Band minimum with Rashba spin–orbit coupling, in a square lattice with plane group p4mm

A spin-½ particle in the infinite plane has H = p² + 0.6 p₁σy − 0.6 p₂σx + V, where p₁ and p₂ are the components of −i∇ along ∇x and across it (on the side of ∇y), and

V = −0.6 C₁ − 0.3 C₂
C₁ = cos x + cos y
C₂ = cos 3x cos y + cos x cos 3y

Lengths are in units of a/2π and energies of (2πħ/a)²/2m, for a square of side a. Reciprocal vectors G = (h, j) have integer entries, and |G|² = h² + j². Bound its least energy E₁ over all Bloch vectors.

Bounds are rounded outwards (lower ones down, upper ones up), and squared distances are rounded up. Percentages come from the printed numbers.

Term by term, V ≥ v = −(0.6×2 + 0.3×2) = −1.8. First bound E₀, the least energy of p² + V, whose eigenfunction is positive and so fully symmetric.

function | t = p² | mean square
f₁ = 1 | 0 | 1
f₂ = cos x + cos y | 1 | 1
f₃ = cos x cos y | 2 | 1/4
f₄ = cos 2x + cos 2y | 4 | 1
f₅ = cos 2x cos y + cos x cos 2y | 5 | 1/2
f₆ = cos 3x + cos 3y | 9 | 1
f₇ = cos 3x cos y + cos x cos 3y | 10 | 1/2
f₈ = cos 3x cos 2y + cos 2x cos 3y | 13 | 1/2
f₉ = cos 4x cos y + cos x cos 4y | 17 | 1/2

C₁f₁ = f₂
C₂f₁ = f₇
Vf₁ = −0.6 f₂ − 0.3 f₇
C₁f₂ = f₁ + 2 f₃ + (1/2) f₄
C₂f₂ = (1/2) f₅ + (1/2) f₆ + (1/2) f₈ + (1/2) f₉
Vf₂ = −0.6 f₁ − 1.2 f₃ − 0.3 f₄ − 0.15 f₅ − 0.15 f₆ − 0.15 f₈ − 0.15 f₉

Orthogonal to f₁ and f₂, p² + V ≥ t + v ≥ 2 − 1.8 = 0.2. So E = −0.439 is a lower bound if the Schur complement of p² + V − E on f₁ and f₂ is nonnegative. Each other function lowers that by at most the product of its couplings over t + v − E, which leaves [[a, b], [b, c]], with
a = 0.439 − 0.045/8.639 ≥ 0.4337
c = 1.439 − 0.36/0.639 − 0.09/2.639 − 0.01125/3.639 − 0.0225/7.639 − 0.01125/11.639 − 0.01125/15.639 ≥ 0.8337
b = −0.6
As a > 0 and ac ≥ b², E₀ ≥ −0.439. From above, f₁ + u f₂ has energy (−1.2 u + u²)/(1 + u²), and u = 0.47 gives E₀ ≤ −0.281. More functions give −0.3252 ≤ E₀ ≤ −0.3251.

Without V the least energy is min [p² − 0.6 |p|] = −0.09, so E₁ ≥ −1.890. Multiplying the minimizing spinor plane wave by that eigenfunction gives E₁ ≤ E₀ − 0.09 ≤ −0.415. Completing squares, H = (p₁ + 0.3σy)² + (p₂ − 0.3σx)² − 0.18 + V. A gauge field, even a matrix one, can't bring the kinetic energy below that of the spinor's modulus, so this diamagnetic inequality gives E₁ ≥ E₀ − 0.18 ≥ −0.506. Or give a share s of p² to the spin terms and the rest to V, and add the two parts' least energies. These rows include the best of s = 0.1, 0.2, …, 0.9:

s | spin part ≥ | lattice part ≥ | E₁ ≥
0.2 | −0.450 | −0.388 | −0.838
0.4 | −0.225 | −0.477 | −0.702
0.6 | −0.150 | −0.612 | −0.762

V's symmetries, with the spin turned to match, and time reversal leave 1/8 of the zone, a triangle with corners Γ = (0, 0), X = (1/2, 0) and M = (1/2, 1/2). Keep 138 spinor waves, and use H ≥ p² − 0.6 |p| − 1.8 on the rest, with |p| ≥ |G| − max |k|, in a Schur complement at energy 0.5, to get a lower matrix. Cut the domain into cells, and let μ be the lower matrix's least eigenvalue at k, which is at most the lowest band there. For any point c, μ − |k − c|² is concave in k, so its least value at the corners bounds the whole cell. With rounded entries, eight triangles give E₁ ≥ −0.477:

corners | μ there | c | squared distance to c | least difference
Γ, (1/4, 0), (1/8, 1/8) | −0.419, −0.454, −0.451 | (0.19, 0.06) | 0.040, 0.008, 0.009 | −0.462
(1/8, 1/8), (1/4, 0), (1/4, 1/4) | −0.451, −0.454, −0.464 | (0.25, 0.14) | 0.016, 0.020, 0.013 | −0.477
(1/4, 0), (3/8, 1/8), (1/4, 1/4) | −0.454, −0.456, −0.464 | (0.25, 0.14) | 0.020, 0.016, 0.013 | −0.477
(1/4, 0), X, (3/8, 1/8) | −0.454, −0.432, −0.456 | (0.33, 0.05) | 0.009, 0.032, 0.008 | −0.464
(1/4, 1/4), (3/8, 1/8), (1/2, 1/4) | −0.464, −0.456, −0.456 | (0.36, 0.25) | 0.013, 0.016, 0.020 | −0.477
(1/4, 1/4), (1/2, 1/4), (3/8, 3/8) | −0.464, −0.456, −0.456 | (0.36, 0.25) | 0.013, 0.020, 0.016 | −0.477
(3/8, 1/8), X, (1/2, 1/4) | −0.456, −0.432, −0.456 | (0.45, 0.17) | 0.008, 0.032, 0.009 | −0.465
(3/8, 3/8), (1/2, 1/4), M | −0.456, −0.456, −0.431 | (0.45, 0.32) | 0.009, 0.008, 0.035 | −0.466

Ritz's value at about (0.262, 0.262), found by the bisection below, gives E₁ ≤ −0.464038. The slack is the distance to the best upper bound, as a share of E₀ − E₁ ≈ 0.139. Now bisect the worst cell repeatedly, each half keeping its parent's bound if that is better. Here the corner values and distances aren't rounded.

method | E₁ ≥ | slack | time
diamagnetic | −0.506 | 30% | –
sharing, s = 0.4 | −0.702 | 171% | –
one triangle | −0.550 | 62% | 20 ms
eight triangles | −0.476 | 8.6% | 0.3 s
30 triangles | −0.46420 | 0.12% | 1.1 s
120 triangles | −0.464049 | 0.0079% | 4.2 s

So −0.464049 ≤ E₁ ≤ −0.464038. At Γ the band is at least −0.419, so the minimum isn't there. The spin terms gain between 1.54 and 1.55 times what they do without V. At other couplings:

spin–orbit terms times | E₀ − E₁ | without V | a near-best k
0.5 | [0.033, 0.034] | 0.023 | (0.11, 0.11)
1 | [0.138, 0.139] | 0.090 | (0.26, 0.26)
1.5 | [0.315, 0.316] | 0.203 | (0.41, 0.41)